Choosing moments to bound the energy of a C₂₂H₁₆ hydrocarbon with four hexagons in the extended Hubbard model

The molecule is C₂₂H₁₆, with the SMILES C=Cc1cc2cccc(-c3ccccc3)c2c2ccccc12. Its 22 carbons, numbered in that order, have one π orbital each, and the 25 bonds are 1–2–…–15, 16–17–…–22, 3–22, 5–16, 9–16, 10–15 and 17–22. The Hamiltonian is H = −t Σ hᵢⱼ + U Σ nᵢ↑nᵢ↓ + V Σ (nᵢ − 1)(nⱼ − 1), where hᵢⱼ = Σσ (c†ᵢσ cⱼσ + h.c.) hops along a bond. Here t = 1, U = 4 and V = 1 on the bonds, so energies are in units of t.

E₀ is the lowest energy of this finite lattice model with 22 π electrons. Which of eight families of constraints raise a lower bound on it most cheaply?

Bounds are rounded outwards (lower ones down, upper ones up). Unless stated otherwise, gaps and percentages come from the printed numbers.

The Hückel levels are ±2.520, ±2.179, ±1.909, ±1.739, ±1.369, ±1.313, ±1 (three times), ±0.638 and ±0.479, so 22 free electrons close a shell below a gap of 0.958, at a total of −30.29. With the interaction, the best determinant found, which breaks spin symmetry with |n↑ − n↓| up to 0.78, gives E₀ ≤ −14.249, and a matrix-product state of bond dimension 200 gives E₀ ≤ −16.732. Their difference, 2.483, serves as the correlation energy.

A ground state makes the matrix ⟨A†B⟩ positive semidefinite for A, B in any list of operators, and has ⟨A†(Σnᵢ − 22)⟩ = 0, so the least ⟨H⟩ under these conditions is a lower bound. The first list has 1, cᵢσ, nᵢ, nᵢ↑nᵢ↓, cᵢ↑cᵢ↓, the spins Sᵢ and their adjoints. Averaging over spin rotations, particle–hole conjugation and the symmetry (11↔15, 12↔14) leaves 893 unknown moments, and the bound is −30.291, which up to rounding is no better than dropping the interaction. No state has the optimal moments found. They make atom 2 empty, single and double with probabilities p₀ = 0.000, p₁ = 1.000 and p₂ = 0.000, for which Cauchy–Schwarz limits √(⟨h₁₂⟩² + ⟨h₂₃⟩²) to √(8p₁)(√p₀ + √p₂) = 0.00, yet they have √(1.799² + 0.849²) = 1.99.

At atom 3 the equations of motion are
  [c₃↑, H] = −c₂↑ − c₄↑ − c₂₂↑ + 4n₃↓c₃↑ + φc₃↑,
  [n₃↓c₃↑, H] = 4n₃↓c₃↑ + φn₃↓c₃↑ − (n₃↓c₂↑ − S⁻₃c₂↓ + c†₂↓c₃↑c₃↓) − (n₃↓c₄↑ − S⁻₃c₄↓ + c†₄↓c₃↑c₃↓) − (n₃↓c₂₂↑ − S⁻₃c₂₂↓ + c†₂₂↓c₃↑c₃↓),
where φ = (n₂ − 1) + (n₄ − 1) + (n₂₂ − 1) is the potential of the other atoms.
They suggest some of these eight candidates, each taken together with adjoints, spin-rotated images and i ↔ j:
- Hubbard operators: nᵢ↓cᵢ↑ on the 22 atoms
- bond hops: c†ᵢσ cⱼσ′ on the 25 bonds
- bond pairs: cᵢσ cⱼσ′ on the 25 bonds
- spin-dressed electrons: Sᶻᵢcⱼ↑ + S⁻ᵢcⱼ↓ on the 25 bonds
- charge-dressed electrons: nᵢcⱼ↑ on the 25 bonds
- spin twists: Sᵢ×Sⱼ on the 25 bonds
- assisted hops: Σσ (nᵢ,−σ − ½)c†ᵢσ cⱼσ on the 25 bonds
- two-site density matrices: ρ ⪰ 0 on the 25 bonds

Each round tries every candidate left. The table gives the share of the remaining gap that it closes, and in brackets the moments that it adds. Of those that close at least 2% and a third of the round's largest share, the best per added moment is kept. A row ends when its family is kept, and too large means over 3500 moments. Nothing tried in round 3 reaches 2%, so we stop there. Figures for sets whose bounds aren't printed use unrounded values.

candidate | round 1 | round 2 | round 3
Hubbard operators | 56% (283)
bond hops | 81% (1318) | 63% (1318) | too large
bond pairs | 29% (474) | 0% (474) | 0% (442)
spin-dressed electrons | 0% (865) | 6% (1245) | too large
charge-dressed electrons | 48% (865) | 72% (1245)
spin twists | 0% (237) | 0% (237) | 0% (237)
assisted hops | too large | too large | too large
two-site density matrices | 20% (22) | 4% (0) | <0.1% (0)

round | added | moments | largest block | seconds for the kept set | E₀ ≥ | gap/correlation energy
1 | Hubbard operators | 1176 | 40 | 0.5 | −22.715 | 241%
2 | charge-dressed electrons | 2421 | 84 | 3.2 | −18.411 | 68%

The spin-dressed electrons work together with the Hubbard operators: they raise the bound by under 0.001 in round 1, but by 0.358 in round 2. Once the Hubbard operators are in, the gain from bond pairs falls from 3.998 to under 0.001.

Here are some uncertified moments of the optima found, beside the symmetry-averaged trial state's.

moment | round 1 | round 2 | trial state
⟨n₁↑n₁↓⟩ | 0.101 | 0.083 | 0.101
⟨n₂↑n₂↓⟩ | 0.143 | 0.125 | 0.125
⟨n₃↑n₃↓⟩ | 0.186 | 0.142 | 0.155
⟨n₄↑n₄↓⟩ | 0.147 | 0.112 | 0.137
⟨n₅↑n₅↓⟩ | 0.190 | 0.152 | 0.167
⟨n₆↑n₆↓⟩ | 0.149 | 0.117 | 0.141
⟨n₇↑n₇↓⟩ | 0.157 | 0.127 | 0.144
⟨h₁₂⟩ | 1.499 | 1.393 | 1.496
⟨h₂₃⟩ | 0.925 | 0.864 | 0.679
⟨h₃₄⟩ | 1.234 | 1.095 | 1.279
⟨h₃,₂₂⟩ | 0.929 | 0.872 | 0.791
⟨h₄₅⟩ | 1.055 | 0.991 | 0.867
⟨h₅₆⟩ | 1.075 | 0.999 | 0.995
⟨h₅,₁₆⟩ | 1.044 | 0.932 | 1.043

With the multipliers checked in interval arithmetic, the families kept give −18.411 ≤ E₀ ≤ −16.732. For other values of V, here is the bracket with the first list and Hubbard operators, and the share of it that one more family closes. Families that would need 1800 moments or more in the original model are left out.

V | 0 | 0.5 | 2 | 4
E₀ ≤ | −14.207 | −15.346 | −21.389 | −60.912
E₀ ≥ | −16.306 | −19.080 | −33.816 | −70.354
bond pairs | 0% | 0% | 0% | 0%
spin twists | 0% | 0% | 0% | 0%
two-site density matrices | 0% | 3% | 3% | 5%